Ground-state bootstrap of a loop of four Josephson junctions

Superconducting islands 1, 2 and 3 and the ground, 0, are joined by the junctions 1–0, 1–2, 2–3 (area 0.5) and 3–0. A junction of the default area, 1, has capacitance C and Josephson energy 1, in units of e²/2C. A further capacitance C joins each of 1–0, 2–0 and 3–0. H = 4nᵀc⁻¹n + V, where c is the capacitance matrix in units of C, nⱼ = −i ∂/∂φⱼ counts Cooper pairs, with no cut-off, and
  V = −cos φ₁ − cos φ₃ − cos(φ₁ − φ₂) − 0.5 cos(φ₂ − φ₃).
Bound the ground energy E₀ on both sides.

Bounds, including derived ones, are rounded outwards (lower ones down, upper ones up). Gaps and growth factors come from the printed numbers.

Here c = [3, −1, 0; −1, 2.5, −0.5; 0, −0.5, 2.5], so the charging energy is (48n₁² + 40n₁n₂ + 8n₁n₃ + 60n₂² + 24n₂n₃ + 52n₃²)/31. The ground state is invariant under (φ₁, φ₂, φ₃) → (−φ₁, −φ₂, −φ₃). For an angle θ, write i[H, θ] = 2κm with [θ, m] = i, and V′ = i[m, V]. The stationarity of m sin tθ is the recursion 2κt⟨m cos tθ m⟩ = ⟨V′ sin tθ⟩ − ½κt³⟨cos tθ⟩. For instance, at t = 1:
  θ = φ₁: κ = 48/31, m = (12n₁ + 5n₂ + n₃)/12, V′ = (12 sin φ₁ + sin φ₃ + 7 sin(φ₁ − φ₂) + 2 sin(φ₂ − φ₃))/12
    ⟨m cos θ m⟩ = (372 − 576⟨cos φ₁⟩ + 217⟨cos φ₂⟩ − 372⟨cos 2φ₁⟩ − 31⟨cos(φ₁ + φ₃)⟩ + 31⟨cos(φ₁ − φ₃)⟩ − 217⟨cos(2φ₁ − φ₂)⟩ − 62⟨cos(φ₁ + φ₂ − φ₃)⟩ + 62⟨cos(φ₁ − φ₂ + φ₃)⟩)/2304
  θ = φ₁ − φ₂: κ = 68/31, m = (7n₁ − 10n₂ − 2n₃)/17, V′ = (7 sin φ₁ − 2 sin φ₃ + 17 sin(φ₁ − φ₂) − 4 sin(φ₂ − φ₃))/17
    ⟨m cos θ m⟩ = (527 + 217⟨cos φ₂⟩ + 124⟨cos(φ₁ − φ₃)⟩ − 1156⟨cos(φ₁ − φ₂)⟩ − 217⟨cos(2φ₁ − φ₂)⟩ + 62⟨cos(φ₁ − φ₂ + φ₃)⟩ − 62⟨cos(φ₁ − φ₂ − φ₃)⟩ − 527⟨cos(2φ₁ − 2φ₂)⟩ − 124⟨cos(φ₁ − 2φ₂ + φ₃)⟩)/4624

For a real periodic F, H is the local energy ε = (H exp F)/exp F plus a positive form in the operators ∂ⱼ − ∂ⱼF. Take
  F = 0.4 cos φ₁ + 0.34 cos φ₃ + 0.29 cos(φ₁ − φ₂) + 0.16 cos(φ₂ − φ₃)
  ∂₁F = −0.4 sin φ₁ − 0.29 sin(φ₁ − φ₂)
  ∂₂F = 0.29 sin(φ₁ − φ₂) − 0.16 sin(φ₂ − φ₃)
  ∂₃F = −0.34 sin φ₃ + 0.16 sin(φ₂ − φ₃)
  ε = (−54157 − 59000 cos φ₁ − 27120 cos φ₂ − 66600 cos φ₃ + 19200 cos 2φ₁ + 2720 cos(φ₁ + φ₃) − 10144 cos(φ₁ − φ₃) − 56400 cos(φ₁ − φ₂) − 7100 cos(φ₂ − φ₃) + 15028 cos 2φ₃ + 16240 cos(2φ₁ − φ₂) + 5120 cos(φ₁ + φ₂ − φ₃) − 9064 cos(φ₁ − φ₂ + φ₃) + 3944 cos(φ₁ − φ₂ − φ₃) + 10880 cos(φ₂ − 2φ₃) + 14297 cos(2φ₁ − 2φ₂) + 7424 cos(φ₁ − 2φ₂ + φ₃) + 5632 cos(2φ₂ − 2φ₃))/155000
A sum of squares proves ε ≥ −1.43, so E₀ ≥ −1.43. With more harmonics,
  F = 0.49 cos φ₁ + 0.08 cos φ₂ + 0.4 cos φ₃ − 0.02 cos 2φ₁ + 0.29 cos(φ₁ − φ₂) + 0.14 cos(φ₂ − φ₃)
  ε = (−69373 − 37336 cos φ₁ − 7094 cos φ₂ − 53688 cos φ₃ + 9612 cos 2φ₁ + 5544 cos(φ₁ + φ₂) + 3920 cos(φ₁ + φ₃) − 10416 cos(φ₁ − φ₃) − 60320 cos(φ₁ − φ₂) + 960 cos 2φ₂ + 1920 cos(φ₂ + φ₃) − 17820 cos(φ₂ − φ₃) + 20800 cos 2φ₃ − 4704 cos 3φ₁ − 320 cos(2φ₁ + φ₂) − 320 cos(2φ₁ + φ₃) + 320 cos(2φ₁ − φ₃) + 20214 cos(2φ₁ − φ₂) + 5488 cos(φ₁ + φ₂ − φ₃) − 10128 cos(φ₁ − φ₂ + φ₃) + 4640 cos(φ₁ − φ₂ − φ₃) + 4640 cos(φ₁ − 2φ₂) + 2688 cos(2φ₂ − φ₃) + 11200 cos(φ₂ − 2φ₃) + 192 cos 4φ₁ − 1624 cos(3φ₁ − φ₂) − 448 cos(2φ₁ + φ₂ − φ₃) + 448 cos(2φ₁ − φ₂ + φ₃) + 14297 cos(2φ₁ − 2φ₂) + 6496 cos(φ₁ − 2φ₂ + φ₃) + 4312 cos(2φ₂ − 2φ₃))/155000
Now ε ≥ −1.23, so E₀ ≥ −1.23.

At level L, an operator O combines products of up to L of V's exponentials, and of up to L − 1 with one nⱼ. Every state has ⟨O†O⟩ ≥ 0, and the ground state is stationary and has ⟨O†[H, O]⟩ ≥ 0 too. The least and greatest ⟨H⟩ that they allow bound E₀, by exactly checked semidefinite duals. The gap is from the lower bound to the best trial energy, relative to the energy gained from V, −E₀ ≈ 0.881.

L | operators | lower, from ⟨O†O⟩ alone | lower | upper | gap | seconds
1 | 12 | −1.289 | −1.104 | none | 0.25 | 0.09
2 | 62 | −0.923 | −0.8885 | 0.394 | 0.0082 | 5

Trial states give E₀ ≤ −0.692 (a product state) and E₀ ≤ −0.8813 (all |nⱼ| ≤ 9). With constraints left out at level 2:

restriction | lower | distance from the best trial energy grows by
no exponential multiplies an nⱼ | −0.930 | ×6.8
only multiples of one term's angle | −0.908 | ×3.7
⟨O†[H, O]⟩ ≥ 0 only at level 1, stationarity kept | −0.919 | ×5.2
no new operator uses φ₁ − φ₂ | −0.929 | ×6.6
no new operator uses φ₃ | −0.929 | ×6.6

The constraints bound other means too. The last two columns are uncertified.

mean of | certified at level 2, with ⟨H⟩ ≤ the trial energy | an optimum of ⟨O†O⟩ ≥ 0 at level 1 | product state
cos φ₁ | [0.518, 0.588] | 0.60 | 0.58
cos(φ₁ − φ₂) | [0.430, 0.505] | 0.56 | 0.22
cos(φ₂ − φ₃) | [0.285, 0.365] | 0.47 | 0.20
cos φ₃ | [0.486, 0.560] | 0.58 | 0.52
n₁² | [0.223, 0.282] | 0.19 | 0.21
n₁n₂ | [−0.114, −0.079] | −0.078 | 0 within 10⁻⁴
n₃² | [0.149, 0.204] | 0.14 | 0.16

O = −sin φ₁ − 0.5 sin φ₃ + 0.3 sin(φ₁ − φ₂) − 0.1 sin(φ₂ − φ₃) has zero mean, ⟨O[H, O]⟩ ≤ 1.152 and ⟨O²⟩ ≥ 0.584, so E₁ − E₀ ≤ 1.973 (diagonalization gives 1.578). With a flux phase of π on junction 2–3 instead, level 2 and a trial state put E₀ in [−0.7417, −0.7391], higher by at least 0.139. The harmonic approximation min V + ½Σω, with min V ≈ −3.5 and ω ≈ 1.683, 2.218, 2.434, gives −0.3325, which is provably too high.